Lower bounds from smaller clusters, for K⁺ K⁺ μ⁻ μ⁻

Four point charges move in continuous three-dimensional space, with H = Σ pᵢ²/2mᵢ + Σᵢ<ⱼ qᵢqⱼ/rᵢⱼ and ħ = 1. Particles 1 to 4 are K⁺, K⁺, μ⁻, μ⁻, with charges +1, +1, −1, −1 and masses 4.672, 4.672, 1, 1 in muon masses, so that energies are in muonic hartree. Only Coulomb forces act, and nothing decays. E is the bottom of the spectrum, at zero total momentum, with identical particles symmetric in space. Labels such as 13 name groups of particles. Bound E by splitting H.

Bounds are rounded outwards (lower ones down, upper ones up). Gaps, and percentages of them, come from the printed numbers.

If H is split into pieces, E is at least the sum of their ground energies. An attraction −g/r with kinetic energy νk²/2, where the momentum k is conjugate to the separation, has the ground energy −g²/(2ν). An isolated pair has ν = 1/mᵢ + 1/mⱼ:
attracting pairs | g | ν | energy alone
13, 14, 23, 24 | 1 | 1/4.672 + 1 | −0.4118

Drop the repulsions (12, 34) and divide each particle's kinetic energy equally among its attractions. Rounded down, the pairs get ν₁₃ = ν₁₄ = ν₂₃ = ν₂₄ = 0.6070, so E ≥ −½[4 × 1/0.6070] ≥ −3.2949. Tuning the shares was found to gain under 1%.

At zero total momentum p₁ can be eliminated, and any combination Σcₙpₙ with cⱼ − cᵢ = 1 (and c₁ = 0) is conjugate to the separation of i and j. A semidefinite program picks
k₁₃ = 0.36p₂ + p₃ + 0.22p₄, ν₁₃ = 0.82
k₁₄ = 0.36p₂ + 0.22p₃ + p₄, ν₁₄ = 0.82
k₂₃ = −0.36p₂ + 0.64p₃ − 0.14p₄, ν₂₃ = 0.82
k₂₄ = −0.36p₂ − 0.14p₃ + 0.64p₄, ν₂₄ = 0.82
To three decimals, Σνk² is 0.425p₂² + 1.212p₃² + 1.212p₄² + 0.425p₂·p₃ + 0.425p₂·p₄ + 0.428p₃·p₄, and twice the kinetic energy is 0.428p₂² + 1.214p₃² + 1.214p₄² + 0.428p₂·p₃ + 0.428p₂·p₄ + 0.428p₃·p₄. Unrounded, the latter minus the former is positive semidefinite. So E ≥ −½[4 × 1/0.82] ≥ −2.4391.

A triple can also keep part of a repulsion. Each takes a positive part of the kinetic form, which fixes its three ν (rounded here, with their shares of the isolated values; the rest of each is spent in triples that lack that pair). Its energy is at least inf (hφ)/φ for its Hamiltonian h and any φ > 0 (Barta). Here log φ is a polynomial of 255 terms in compactified distances, and Bernstein expansions verify the infimum. With optimized shares:
134 (and likewise 234): potential −0.45/r₁₃ − 0.45/r₁₄ + 0.5/r₃₄, with ν₁₃ = 0.4287 (35%), ν₁₄ = 0.4287 (35%), ν₃₄ = 0.1587 (7.9%). Its pair 13 alone would have −0.2362, and the triple is above −0.24059.
123 (and likewise 124): potential −0.55/r₁₃ − 0.55/r₂₃ + 0.5/r₁₂, with ν₁₃ = 0.7003 (58%), ν₂₃ = 0.7003 (58%), ν₁₂ = 0.0198 (4.6%). Its pair 13 alone would have −0.2160, and the triple is above −0.26940.
So E ≥ −2 × 0.24059 − 2 × 0.26940 ≥ −1.0200.

Alternatively, keep all six forces. At each distance R of its nuclei, a hydrogen molecule's electrons lie above the clamped curve W(R), which includes 1/R and is bounded below separately. Let −ε(s) be the resulting lower bound on the nuclear motion sk²/2 + W, so that ε(0) = 1.1746. Let 3 and 4 play the molecule's electrons, with an inverse mass of at least a = 1, and keep only the relative motion of 1 and 2, whose inverse masses, rounded down, add up to ν = 0.428. Scaling gives s = ν/a ≥ 0.42, and E ≥ −ε/a = −1.0269/1 ≥ −1.0269. Better, give a share θ of the whole potential to this molecule, with a = 0.9957, and the rest to a second, of opposite charges, in which 1 and 2 play the electrons, with inverse mass b = 0.184. What is left lets the nuclei vibrate with s = (0.428 − 2b)/a ≥ 0.06 and (2 − 2a)/b ≥ 0.046. So E ≥ −1.1066θ²/a − 1.1143(1 − θ)²/b, whose maximum, near θ = 0.845, is at least −0.9391.

From above, 200 correlated Gaussians give E ≤ −0.8693, in ball arithmetic. Relative to that energy:
pieces | E ≥ | gap | seconds
pairs, equal shares | −3.2949 | 279% | –
pairs, mixed momenta | −2.4391 | 181% | 0.02
triples | −1.0200 | 17% | 38
one hydrogen molecule | −1.0269 | 18% | –
two hydrogen molecules | −0.9391 | 8.0% | –
Thus −0.9391 ≤ E ≤ −0.8693, from the row for two hydrogen molecules. Triples close 90% of the gap that pairs leave.

The rest is uncertified. The triples' own trial energies add up to −1.0115, so up to about 5.6% of their gap comes from bounding them, and the rest from the splitting. With the repulsions dropped, the best triples would give about −2.33. In the Gaussian state the repulsion is 0.425 (12) and 0.392 (34), or 52% of the pairs' gap of 1.5698. Each triple's mean in that state exceeds its bound. The last column is the loss, relative to |E|, of the best splitting without that triple and its copies.
triple | mean | excess, over all copies | loss without it
134 (×2) | −0.18976 | 0.10166 | 48%
123 (×2) | −0.24493 | 0.04894 | 78%

The relaxations' optimal ⟨1/r⟩, beside the Gaussian state's:
pairs | coupling | pairs' optimum | triples' optimum | Gaussians
12 | +1 | dropped | 0.40 | 0.425
13, 14, 23, 24 | −1 | 1.22 | 0.67 | 0.639
34 | +1 | dropped | 0.26 | 0.392